A sum of squares for a multi-spin Ising model in a transverse field on the complete graph of five sites

Each site has a spin ½ with Pauli matrices X, Y, Z, and a string is a product of these. Enclose the lowest eigenvalue E₀ of
  H = 3Z₁Z₂Z₃ + 2Z₁Z₂Z₄ + 2Z₁Z₂Z₅ + 3Z₁Z₃Z₄ + 3Z₁Z₃Z₅ + 3Z₁Z₄Z₅ + 3Z₂Z₃Z₄ + 3Z₂Z₃Z₅ + 2Z₂Z₄Z₅ + 3Z₃Z₄Z₅ − 4X₁ − 4X₂ − 4X₃ − 4X₄ − 4X₅

Bounds are rounded outwards (lower ones down, upper ones up). Unless stated otherwise, percentages come from the rounded numbers as printed.

Giving each term its own lowest eigenvalue, E₀ ≥ −47. The aim is to write the energy as a constant plus squares A†A, whose means cannot be negative. H is unchanged by the site permutations (1 4 5) and (1 4). Average the ground state over the group that these generate, and write ≃ between operators that then have equal means. Then H ≃ 9Z₁Z₂Z₃ + 6Z₁Z₂Z₄ + 9Z₁Z₃Z₄ + 3Z₁Z₄Z₅ − 12X₁ − 4X₂ − 4X₃. In A†A, two strings with real coefficients leave a cross term only if they commute, and a relative factor i reverses that. Take
  A₁ = 9 + 4Z₂Z₃Z₅ + 2Z₃Z₄Z₅ − 2X₂ − 2X₃ − Z₁Z₂ − Z₂Z₃Z₄Z₅
    A₁² = 111 + 72Z₂Z₃Z₅ + 36Z₃Z₄Z₅ − 36X₂ − 36X₃ − 18Z₁Z₂ − 18Z₂Z₃Z₄Z₅ + 16Z₂Z₄ − 8Z₁Z₃Z₅ − 8Z₄ − 8X₂Z₃Z₄Z₅ − 4Z₁Z₂Z₃Z₄Z₅ − 4Z₂ + 8X₂X₃ + 4Z₁Z₂X₃ + 2Z₁Z₃Z₄Z₅ ≃ 111 + 72Z₁Z₂Z₃ + 28Z₁Z₃Z₄ − 36X₂ − 36X₃ − 2Z₁Z₂ − 18Z₁Z₂Z₃Z₄ − 8Z₁ − 8Z₁X₂Z₃Z₄ − 4Z₁Z₂Z₃Z₄Z₅ − 4Z₂ + 8X₂X₃ + 4Z₁Z₂X₃ + 2Z₁Z₃Z₄Z₅
  A₂ = 6 + 2Z₁Z₂Z₅ + Z₁Z₄Z₅ + 2Z₃Z₄Z₅ − 4X₅
    A₂² = 61 + 24Z₁Z₂Z₅ + 12Z₁Z₄Z₅ + 24Z₃Z₄Z₅ − 48X₅ + 4Z₂Z₄ + 8Z₁Z₂Z₃Z₄ + 4Z₁Z₃ ≃ 61 + 24Z₁Z₂Z₄ + 12Z₁Z₄Z₅ + 24Z₁Z₃Z₄ − 48X₁ + 4Z₁Z₂ + 8Z₁Z₂Z₃Z₄ + 4Z₁Z₃
  A₃ = 2Z₁Z₃Z₅ + 2X₂ − 2X₃ − iY₂ + Z₁Z₂
    A₃†A₃ = 14 + 8Z₁X₂Z₃Z₅ + 4Z₂Z₃Z₅ − 8X₂X₃ + 4Z₂ − 4Z₁Z₂X₃ − 2Z₁X₂ ≃ 14 + 8Z₁X₂Z₃Z₄ + 4Z₁Z₂Z₃ − 8X₂X₃ + 4Z₂ − 4Z₁Z₂X₃ − 2Z₁X₂
Let W = 4A₁² + 9A₂² + 4A₃†A₃, and compare it with the energy term by term:
operator | coefficient in W | in 36H
Z₁Z₂Z₃ | 4·72 + 4·4 = 304 | 324
Z₁Z₂Z₄ | 9·24 = 216 | 216
Z₁Z₃Z₄ | 4·28 + 9·24 = 328 | 324
Z₁Z₄Z₅ | 9·12 = 108 | 108
X₁ | 9·(−48) = −432 | −432
X₂ | 4·(−36) = −144 | −144
X₃ | 4·(−36) = −144 | −144
Z₁Z₂ | 4·(−2) + 9·4 = 28 | 0
Z₁Z₂Z₃Z₄ | 4·(−18) + 9·8 = 0 | 0
Z₁ | 4·(−8) = −32 | 0
Z₁X₂Z₃Z₄ | 4·(−8) + 4·8 = 0 | 0
Z₁Z₂Z₃Z₄Z₅ | 4·(−4) = −16 | 0
Z₂ | 4·(−4) + 4·4 = 0 | 0
X₂X₃ | 4·8 + 4·(−8) = 0 | 0
Z₁Z₂X₃ | 4·4 + 4·(−4) = 0 | 0
Z₁Z₃Z₄Z₅ | 4·2 = 8 | 0
Z₁Z₃ | 9·4 = 36 | 0
Z₁X₂ | 4·(−2) = −8 | 0
1 | 4·111 + 9·61 + 4·14 = 1049 | 0
So 36H ≃ W − 1049 + 20Z₁Z₂Z₃ − 4Z₁Z₃Z₄ − 28Z₁Z₂ + 32Z₁ + 16Z₁Z₂Z₃Z₄Z₅ − 8Z₁Z₃Z₄Z₅ − 36Z₁Z₃ + 8Z₁X₂. As ⟨W⟩ ≥ 0 and no string's mean exceeds 1 in size, E₀ ≥ (−1049 − 20 − 4 − 28 − 32 − 16 − 8 − 36 − 8)/36 = −1201/36 ≥ −33.3612.

For an upper bound, take these blocks side by side (unnormalized, with Z = 1 on ↑):
  |↑↓⟩ + |↓↑⟩ + 7|↓↓⟩ on sites 1 and 4, with ⟨X₁⟩ = ⟨X₄⟩ = 14/51, ⟨Z₁⟩ = ⟨Z₄⟩ = −49/51, ⟨Z₁Z₄⟩ = 47/51
  |↑⟩ + 7|↓⟩ on site 2, with ⟨X₂⟩ = 7/25, ⟨Z₂⟩ = −24/25
  |↑↓⟩ + |↓↑⟩ + 7|↓↓⟩ on sites 3 and 5, with ⟨X₃⟩ = ⟨X₅⟩ = 14/51, ⟨Z₃⟩ = ⟨Z₅⟩ = −49/51, ⟨Z₃Z₅⟩ = 47/51
A term's mean is the product of its parts' means in the blocks. This gives ⟨H⟩ = 3·(−49/51)·(−24/25)·(−49/51) + 2·(47/51)·(−24/25) + 2·(−49/51)·(−24/25)·(−49/51) + 3·(47/51)·(−49/51) + 3·(−49/51)·(47/51) + 3·(47/51)·(−49/51) + 3·(−24/25)·(−49/51)·(−49/51) + 3·(−24/25)·(47/51) + 2·(−24/25)·(−49/51)·(−49/51) + 3·(47/51)·(−49/51) − 4·(14/51) − 4·(7/25) − 4·(14/51) − 4·(14/51) − 4·(14/51) ≤ −29.4226.

Hence −33.3612 ≤ E₀ ≤ −29.4226, a gap of 13% of the trial energy's depth below the spectrum's mean (at 0). Numerically (uncertified) E₀ ≈ −29.6450, so the lower bound has 94% of the slack. Of the unrounded lower bound's slack in the ground state, in shares rounded to add up, the squares in turn hold 15%, 55%, 10%, and the leftover terms 20%.